The three lowest ¹Pᵉ levels of Li⁺, with all forces screened at κ = 0.03

Two electrons move in continuous space around a fixed nucleus of charge 3. In atomic units,
H = p₁²/2 + p₂²/2 − 3exp(−0.03r₁)/r₁ − 3exp(−0.03r₂)/r₂ + exp(−0.03r₁₂)/r₁₂.
The ¹Pᵉ sector has L = 1, even parity and symmetry in the positions of 1 and 2. It has no s orbitals, so its continuum starts at E∞, the screened 2p energy of Li²⁺. Enclose its lowest levels E₁ ≤ E₂ ≤ E₃, relative to the binding energies Bₖ = E∞ − Eₖ, taking the bound on E₄ from a homotopy.

Bounds and the final ranges are rounded outwards (lower ends down, upper ends up), but Ritz values along the path to the nearest. Gaps, shortfalls and margins come from the printed numbers, unless stated otherwise.

The start. Dropping exp(−0.03r₁₂)/r₁₂ leaves H(0), two electrons in −3exp(−0.03r)/r. Counting nodes in interval arithmetic gives −1.0372070169 ≤ E∞ ≤ −1.0372070168. Every other orbital with l ≥ 1 lies above −0.42, and twice that exceeds E∞, so below E∞ one electron stays in 2p. Screening raises a level by between 0 and 0.09:
orbital | Coulomb | screened ≥ | Coulomb + 0.09
3p | −0.500000 | −0.415379 | −0.410000
4p | −0.281250 | −0.200822 | −0.191250
5p | −0.180000 | −0.104600 | −0.090000
6p | −0.125000 | −0.055275 | −0.035000
7p | −0.091837 | −0.028264 | −0.001837
8p | −0.070313 | −0.013212 | 0.019687
9p | −0.055556 | −0.005099 | 0.034444
Adding E∞, the lowest ¹Pᵉ levels of H(0) are at least −1.45259 (2p3p), −1.23803 (2p4p), −1.14181 (2p5p), −1.09249 (2p6p), −1.06548 (2p7p), −1.05042 (2p8p) and −1.04231 (2p9p).

The homotopy. H(t) = H(0) + t exp(−0.03r₁₂)/r₁₂ increases with t, so a lower bound on a level holds for all later t. Each step picks a t at which level j is still under the known bound ρ on level j + 1, and bounds level j by Temple's inequality, Eⱼ ≥ ⟨H⟩ − σ²/(ρ − ⟨H⟩), for a function of 93 terms with variance σ². It starts from H(0)'s level 7, and rounds each bound down:
t | known | ⟨H(t)⟩ | σ² | new
0.585 | E₇ ≥ −1.04231 | −1.042489 | 3.55e-8 | E₆ ≥ −1.04269
1 | E₆ ≥ −1.04269 | −1.044273 | 6.48e-8 | E₅ ≥ −1.04432
1 | E₅ ≥ −1.04432 | −1.055458 | 3.05e-6 | E₄ ≥ −1.05574
So the index falls from 7 to 4, and that level's Ritz value at t = 1 is −1.05572.

The lowest Ritz values along the path, in the homotopy's space of 93 terms:
t | E₁ | E₂ | E₃ | E₄ | E₅
0 | −1.45258 | −1.23803 | −1.14181 | −1.09248 | −1.06547
0.25 | −1.40019 | −1.20786 | −1.12381 | −1.08152 | −1.05884
0.5 | −1.35022 | −1.17978 | −1.10739 | −1.07174 | −1.05310
0.75 | −1.30275 | −1.15383 | −1.09255 | −1.06313 | −1.04824
1 | −1.25785 | −1.13007 | −1.07934 | −1.05572 | −1.04427

Temple and Lehmann. Take the bound on E₄ as ρ = −1.05574. No level lies between E₃ and ρ, so (H − E₃)(H + 1.05574) ≥ 0. Any ψ with ⟨H⟩ < −1.05574 and variance σ² then gives E₃ ≥ ⟨H⟩ − σ²/(−1.05574 − ⟨H⟩). Temple's bound uses the third Rayleigh–Ritz function, and Lehmann's the function that maximizes the right-hand side, among
ψ = AP(Ω) exp(−1.5r₁ − 0.31r₂) + AP(Ω − 2) exp(−2.2r₁ − 2.2r₂) + (1 ↔ 2),
where wⱼ = xⱼ + iyⱼ, A = w₁z₂ − z₁w₂, and each P(n) is any polynomial of degree n in r₁, r₂, r₁₂ (absent for n < 0). The table gives the Ritz upper bound, that function's variance, the two lower bounds, and the gap from Lehmann to Ritz.
Ω | terms | Ritz | σ² | Temple | Lehmann | gap/B₃ | seconds
1 | 4 | −0.374 | 0.157 | – | – | – | 0.08
2 | 10 | −1.076 | 0.00246 | −1.20 | −1.112 | 0.85 | 0.1
3 | 21 | −1.0777 | 0.00293 | −1.22 | −1.0810 | 0.078 | 0.4
4 | 38 | −1.07884 | 0.00120 | −1.131 | −1.07950 | 0.016 | 0.7
5 | 63 | −1.07925 | 2.80e-4 | −1.092 | −1.07939 | 0.0033 | 2
6 | 97 | −1.079327 | 4.26e-5 | −1.0812 | −1.079373 | 0.0011 | 3
7 | 142 | −1.079336 | 4.99e-6 | −1.07955 | −1.079351 | 3.6e-4 | 6
8 | 199 | −1.0793370 | 5.03e-7 | −1.079359 | −1.0793393 | 5.5e-5 | 10
Up to Ω = 1 the Ritz value exceeds −1.05574, so no lower bound is given. At Ω = 3, by the unrounded values, Lehmann gives up about 0.0050 in ⟨H⟩ to cut σ² from 0.00293 to 1.39e-4. Interval arithmetic certifies −1.0793393 ≤ E₃ ≤ −1.0793370, and the upper bound gives the scale B₃ ≈ 0.04213.

A certificate of 10 terms:
ψ = (1 − 1.02r₂ + 0.338r₂² + 0.00407r₁r₁₂ − 0.0404r₂³ + 0.00105r₁r₂² − 0.00179r₁r₂r₁₂ + 0.00148r₂⁴ − 0.0000931r₁r₂³ + 0.000124r₁r₂²r₁₂) A exp(−1.5r₁ − 0.31r₂) + (1 ↔ 2)
has ⟨H⟩ ≈ −1.064064 and σ² ≈ 1.30e-4. Subtracting 1.30e-4/0.008324 gives E₃ ≥ −1.07969, which is 0.0084 B₃ short of the upper bound. Refitting without each term in turn, with unrounded coefficients, multiplies the shortfall by 1.8, 2.1, 2.8, 1.1, 4.5, 1.1, 1.2, 7.7, 1.1, 1.2.

Where the slack in E₃ is. By quadrature, each range of the larger distance holds these shares of the Ritz function's probability and variance:
max(r₁, r₂) | probability at Ω = 6 | σ² at Ω = 3 | σ² at Ω = 6
below 0.7 | < 0.1% | 7.2% | 34.1%
0.7 to 3 | 1.3% | 81.5% | 49.2%
3 to 20 | 66.4% | 10.2% | 13.4%
20 to 40 | 32.3% | 1.1% | 2.6%
above 40 | < 0.1% | < 0.1% | 0.7%

Level 2. The lower bound on E₃, rounded down, now serves as ρ = −1.0794, with
ψ = AP(Ω) exp(−1.5r₁ − 0.65r₂) + AP(Ω − 2) exp(−2.2r₁ − 2.2r₂) + (1 ↔ 2).
Ω | terms | Ritz | σ² | Temple | Lehmann | gap/B₂ | seconds
1 | 4 | −1.028 | 0.0852 | – | – | – | 0.1
2 | 10 | −1.125 | 0.00238 | −1.178 | −1.142 | 0.18 | 0.2
3 | 21 | −1.12978 | 2.81e-4 | −1.1354 | −1.13034 | 0.0060 | 0.5
4 | 38 | −1.130058 | 2.88e-5 | −1.13063 | −1.130091 | 3.6e-4 | 0.9
5 | 63 | −1.1300737 | 8.85e-7 | −1.130092 | −1.1300756 | 2.0e-5 | 2
6 | 97 | −1.13007420 | 1.00e-7 | −1.1300762 | −1.13007449 | 3.1e-6 | 3
7 | 142 | −1.130074223 | 2.90e-9 | −1.130074281 | −1.130074249 | 2.8e-7 | 6
Up to Ω = 1 the Ritz value exceeds −1.0794, so no lower bound is given. At Ω = 2, by the unrounded values, Lehmann gives up about 0.0017 in ⟨H⟩ to cut σ² from 0.00238 to 7.94e-4. So −1.130074249 ≤ E₂ ≤ −1.130074223, and the upper bound gives the scale B₂ ≈ 0.09287.

A certificate of 9 terms:
ψ = (1 − 0.85r₂ − 0.087r₁₂ + 0.082r₂² + 0.01r₁r₂ − 0.016r₁r₁₂ + 0.0024r₂²r₁₂ + 0.00078r₁r₂r₁₂ + 0.00093r₂⁴) A exp(−1.5r₁ − 0.65r₂) + (1 ↔ 2)
has ⟨H⟩ ≈ −1.12982 and σ² ≈ 6.63e-5. Subtracting 6.63e-5/0.05042 gives E₂ ≥ −1.1312, which is 0.012 B₂ short of the upper bound. Refitted without each term in turn, the shortfall grows by factors of 3.3, 4.9, 6.7, 2.4, 1.3, 1.4, 4.2, 1.1, 8.2.

Uncertified moments of three trial functions for E₂, where a cusp is the mean logarithmic slope of ψ/A at contact:
function | Ritz, Ω = 2 | Lehmann, Ω = 2 | Ritz, Ω = 7
⟨r₁⟩ = ⟨r₂⟩ | 5.248 | 5.056 | 5.948
⟨r₁₂⟩ | 9.065 | 8.693 | 10.42
⟨1/r₁₂⟩ | 0.1349 | 0.1444 | 0.1164
cusp in r₁ (Kato's value: −1.5) | −1.531 | −1.506 | −1.500

Level 1. The lower bound on E₂, rounded down, now serves as ρ = −1.131, with
ψ = AP(Ω) exp(−1.5r₁ − 0.87r₂) + AP(Ω − 2) exp(−2.2r₁ − 2.2r₂) + (1 ↔ 2).
Ω | terms | Ritz | σ² | Temple | Lehmann | gap/B₁ | seconds
0 | 1 | −1.18 | 0.0732 | −2.7 | −2.7 | 6.9 | 0.06
1 | 4 | −1.2559 | 0.00195 | −1.272 | −1.2622 | 0.029 | 0.09
2 | 10 | −1.257805 | 6.59e-5 | −1.25833 | −1.25794 | 6.1e-4 | 0.2
3 | 21 | −1.2578488 | 4.25e-6 | −1.257883 | −1.2578554 | 3.0e-5 | 0.5
4 | 38 | −1.25785014 | 1.28e-7 | −1.2578512 | −1.25785085 | 3.2e-6 | 0.9
6 | 97 | −1.257850160 | 6.00e-9 | −1.257850208 | −1.257850190 | 1.4e-7 | 4
So −1.257850190 ≤ E₁ ≤ −1.257850160, and the upper bound gives the scale B₁ ≈ 0.2206.

A certificate of 8 terms:
ψ = (1 + 0.63r₁ + 0.19r₂² − 0.19r₁r₂ + 0.086r₂r₁₂ + 0.035r₁r₁₂ − 0.026r₁₂² + 0.01r₁r₂r₁₂) A exp(−1.5r₁ − 0.87r₂) + (1 ↔ 2)
has ⟨H⟩ ≈ −1.257793 and σ² ≈ 2.86e-5. Subtracting 2.86e-5/0.126793 gives E₁ ≥ −1.25802, which is 7.7e-4 B₁ short of the upper bound. Refitted without each term in turn, the shortfall grows by factors of 13, 6.9, 130, 9.1, 8.5, 1.3, 3.0, 2.2.

What mattered for E₁. With the space at Ω = 4 restricted in one way at a time, the unrounded bounds lie this far from the unrounded Ritz value at Ω = 6, in units of B₁:
restriction | terms | Ritz above | Lehmann below
full space | 38 | 7.1e-8 | 3.1e-6
without exp(−2.2r₁ − 2.2r₂) | 35 | 9.3e-8 | 4.3e-6
no r₁₂ in P | 17 | 0.0048 | 0.031
even powers of r₁₂ in P | 24 | 1.2e-4 | 0.0034
P linear in r₁₂ | 28 | 1.9e-5 | 3.8e-4
P quadratic in r₁₂ | 34 | 2.9e-7 | 1.1e-5

What the starting level buys:
start at t = 0 | steps in t | E₄ ≥ | margin over E₃'s upper bound, in B₃
E₄ ≥ −1.09249 | none | −1.09249 | too low
E₅ ≥ −1.06548 | 0.665 | −1.06626 | 0.31
E₆ ≥ −1.05042 | 0.62, 1 | −1.05575 | 0.56
E₇ ≥ −1.04231 | 0.585, 1, 1 | −1.05574 | 0.56

What follows. One unit of energy is about 27.211 eV, and the approximate values come from the lower ends. The last 2 columns show how far each lower bound falls short of the best upper one, divided by that level's scale.
k | Bₖ | ≈ Bₖ in eV | H(0) | Lehmann
1 | 0.220643143 to 0.220643174 | 6.00 | 0.88 | 1.4e-7
2 | 0.092867206 to 0.092867233 | 2.53 | 1.2 | 2.8e-7
3 | 0.0421299 to 0.0421323 | 1.15 | 1.5 | 5.5e-5
The fourth ¹Pᵉ level is bound by at most 0.019.